The transverse-field Ising model on a polyhedron of 8 triangles and 6 quadrilaterals, at Γ = 4

With Pauli matrices on 12 sites, H = C − Γ Σ Xᵢ and C = Σ J ZᵢZⱼ over 24 bonds:
J = −1 on the path 1–2–…–12, 1–9, 1–10, 2–12, 3–6, 3–9, 3–12, 4–12, 5–11, 6–9, 6–11, 7–11, 8–10, 10–12
Bound the lowest energy E₀.

Bounds are rounded outwards (lower ones down, upper ones up), and the values g(b) are rounded down before they are summed. Errors come from the printed bounds.

C is least, −24, in 2 configurations, such as all up. So −24 − 12×4 = −72 ≤ E₀ ≤ −48, the energy with every X = 1. Give each site half of its bonds' energy, of size at most ½Σ|J|. Xᵢ anticommutes with that, so E₀ ≥ −6×√(4² + 1.5²) − 6×√(4² + 2.5²) ≥ −53.934.

No off-diagonal element is positive, so E₀ ≥ min Hψ/ψ over configurations, for any ψ > 0 (Barta). Take ψ = r^(C/2) with r = 0.873. If flipping site i raises C by 2bᵢ, then Hψ/ψ = Σ g(bᵢ) with g(b) = −b/2 − 4×0.873ᵇ, which is at least −4.529 at b = 5, −4.162 at 3, −3.992 at 1, −4.082 at −1, −4.512 at −3, −5.389 at −5. The worst configuration at each value of C:
C | configurations | down spins of the worst | Hψ/ψ
−24 | 2 | {} | 6g(5) + 6g(3) ≥ −52.146
−18 | 12 | {1} | 4g(5) + 6g(3) + g(1) + g(−3) ≥ −51.592
−16 | 6 | {1,2} | 2g(5) + 8g(3) + 2g(−1) ≥ −50.518
−14 | 12 | {3} | 2g(5) + 7g(3) + 2g(1) + g(−5) ≥ −51.565
−12 | 54 | {2,4} | 4g(5) + 2g(3) + 4g(1) + 2g(−3) ≥ −51.432
−10 | 84 | {1,2,4} | 2g(5) + 4g(3) + 3g(1) + 2g(−1) + g(−3) ≥ −50.358
−8 | 138 | {1,3} | g(5) + 6g(3) + 2g(1) + g(−1) + g(−3) + g(−5) ≥ −51.468
−6 | 260 | {2,4,7} | 2g(5) + 2g(3) + 5g(1) + 3g(−3) ≥ −50.878
−4 | 486 | {3,10} | 4g(3) + 6g(1) + 2g(−5) ≥ −51.378
−2 | 660 | {2,4,6} | g(5) + 3g(3) + 3g(1) + 2g(−1) + 2g(−3) + g(−5) ≥ −51.568
0 | 594 | {1,2,4,6} | 3g(3) + 3g(1) + 4g(−1) + g(−3) + g(−5) ≥ −50.691
2 | 564 | {3,5,10} | g(3) + 7g(1) + g(−1) + g(−3) + 2g(−5) ≥ −51.478
4 | 594 | {1,3,5,7} | 2g(3) + 3g(1) + 3g(−1) + 3g(−3) + g(−5) ≥ −51.471
6 | 396 | {1,2,4,6,8} | g(3) + 2g(1) + 6g(−1) + 2g(−3) + g(−5) ≥ −51.051
8 | 156 | {2,4,6,10} | 4g(1) + 4g(−1) + 2g(−3) + 2g(−5) ≥ −52.098
10 | 60 | {2,4,7,9,10} | 3g(1) + 2g(−1) + 7g(−3) ≥ −51.724
12 | 18 | {2,3,5,7,9,10} | 6g(−1) + 6g(−3) ≥ −51.564
So Barta's bound is E₀ ≥ −52.146.

The eigenvector certifies −49.88168 ≤ E₀ ≤ −49.88167. It has mean X ≈ 0.94, and weight ≈ 0.018 on the 2 minima of C. Optimized Barta and Rayleigh bounds, with sizes counted after symmetry, and errors from that upper end relative to the 1.88167 that it gains below −48:
  log ψ ∝ C (1 parameter): −52.119 (119%) and −49.809 (3.9%)
  a weight per bond (4 parameters): −52.030 (114%) and −49.811 (3.8%)
  + ZᵢZⱼ at distance 2 (8 parameters): −50.448 (30%) and −49.8790 (0.14%)
  + all ZᵢZⱼ (10 parameters): −50.206 (17%) and −49.8802 (0.078%)
  + any function of each bᵢ (14 parameters): −49.983 (5.4%) and −49.88139 (0.015%)
Minimizing ⟨H⟩ subject only to ⟨O†O⟩ ≥ 0 needs no enumeration. It gives −49.996 (6.1%; 32 moments) with O spanned by 1 and single Paulis, −49.996 (6.1%; 78 moments) with bond ZZ too and −49.8876 (0.32%; 536 moments, 0.8 s) with all bond strings.

The two simple lower bounds at other fields, each retuned:
Γ | anticommutation ≥ | r | Barta ≥ | E₀ ≤
0.25 | −24.20 | 0.482 | −24.21 | −24.10
1 | −26.98 | 0.6492 | −26.34 | −25.60
3 | −43.56 | 0.8336 | −41.68 | −38.98
10 | −122.52 | 0.949 | −121.50 | −120.63